Thermal correlation of the spin-½ Heisenberg antiferromagnet on the square–hexagon–dodecagon lattice at T = 10

The infinite square–hexagon–dodecagon lattice has sites A to L in each cell (x,y). The bonds are A–B, A–C, A–L(0,−1), B–D, B–K(1,−1), C–D, C–E, D–F, E–G, E–H, F–I, F–J, G–J(−1,0), G–K, H–I, H–K, I–L, J–L and their translates, where a bare letter means cell 0. Each site has Pauli matrices σ = (X, Y, Z), and H is the sum of σᵢ·σⱼ over bonds. Bound ⟨Z₁Z₂⟩, where spin 1 is on A and spin 2 is on B, in any equilibrium state at temperature T = 10 that has all of H's symmetries.

Bounds are rounded outwards (lower ones down, upper ones up), unless marked "about". Gaps come from the printed numbers.

In equilibrium no local operator a can lower the free energy, which gives the energy–entropy balance ⟨a†[H,a]⟩/T ≥ ⟨a†a⟩ ln(⟨a†a⟩/⟨aa†⟩). The right side is convex, and so at least its tangent (1 + t)⟨a†a⟩ − c⟨aa†⟩ whenever c ≥ eᵗ.

Number the nearby sites 3 = C, 4 = L(0,−1), 5 = D, 6 = K(1,−1). Then [H, Z₁] = −2iY₁X₂ + 2iX₁Y₂ − 2iY₁X₃ + 2iX₁Y₃ − 2iY₁X₄ + 2iX₁Y₄, and so on. Symmetry, with complex conjugation, reduces the averages needed below to m₁ = ⟨Z₁Z₂⟩, m₂ = ⟨Z₁Z₃⟩, m₃ = ⟨Z₁Z₄⟩, m₄ = ⟨Z₂Z₃⟩ and m₅ = ⟨Z₂Z₄⟩. Each inequality is scaled to whole numbers.

For a lower bound:
a = X₂ − X₁ − iY₁Z₂ + iZ₁Y₂ has ⟨a†a⟩ = 4 − 12m₁, ⟨aa†⟩ = 4 + 4m₁ and ⟨a†[H,a]⟩ = 16 − 48m₁ − 24m₂ − 24m₃ + 24m₄ + 24m₅, and with t = 1, c = 11/4 gives 23 + 151m₁ − 12m₂ − 12m₃ + 12m₄ + 12m₅ ≥ 0.
The positive operator (1 − X₂X₄)(1 − Y₂Y₄) gives 1 − 3m₅ ≥ 0.
The positive operator (1 − X₂X₃)(1 − Y₂Y₃) gives 1 − 3m₄ ≥ 0.
Added with weights 1, 4, 4, these make 31 + 151m₁ − 12m₂ − 12m₃ ≥ 0. As no m exceeds 1 in size, m₁ ≥ −55/151, about −0.364.

For an upper bound:
a = X₂ − X₁ + iY₁Z₂ − iZ₁Y₂ has ⟨a†a⟩ = 4 + 4m₁, ⟨aa†⟩ = 4 − 12m₁ and ⟨a†[H,a]⟩ = −16 − 16m₁ − 24m₂ − 24m₃ − 8m₄ − 8m₅, and with t = 1, c = 11/4 gives 7 − 213m₁ − 12m₂ − 12m₃ − 4m₄ − 4m₅ ≥ 0.
As no m exceeds 1 in size, m₁ ≤ 13/71, about 0.183.

Imposing this for every a on k connected sites, at 12 equally spaced t up to ±0.6875, with stationarity and positive density matrices on k + 1 sites, is a semidefinite program. Gaps are relative to the size of a 14-site cluster's uncertified −0.11.
k | shapes of k sites | unknown averages | m₁ ≥ | m₁ ≤ | gap | time
1 | 1 | 3 | −1.000 | 0.334 | 1213% | 0.09 s
2 | 3 | 6 | −0.232 | −0.036 | 178% | 0.2 s
3 | 3 | 47 | −0.157 | −0.061 | 87% | 2 s

At k = 3, the range is [−0.842, 0.334] without the balance inequalities, [−0.467, −0.045] with only the negative t, [−0.157, −0.053] with only the positive t, and [−0.158, −0.061] with four t up to ±0.5625. Leaving out stationarity changes neither end by as much as 0.001. At other temperatures, with the t spaced to suit, it is [−0.028, −0.023] at T = 40, [−0.063, −0.042] at T = 20, [−0.396, −0.034] at T = 5 and [−0.692, 0.094] at T = 5/2.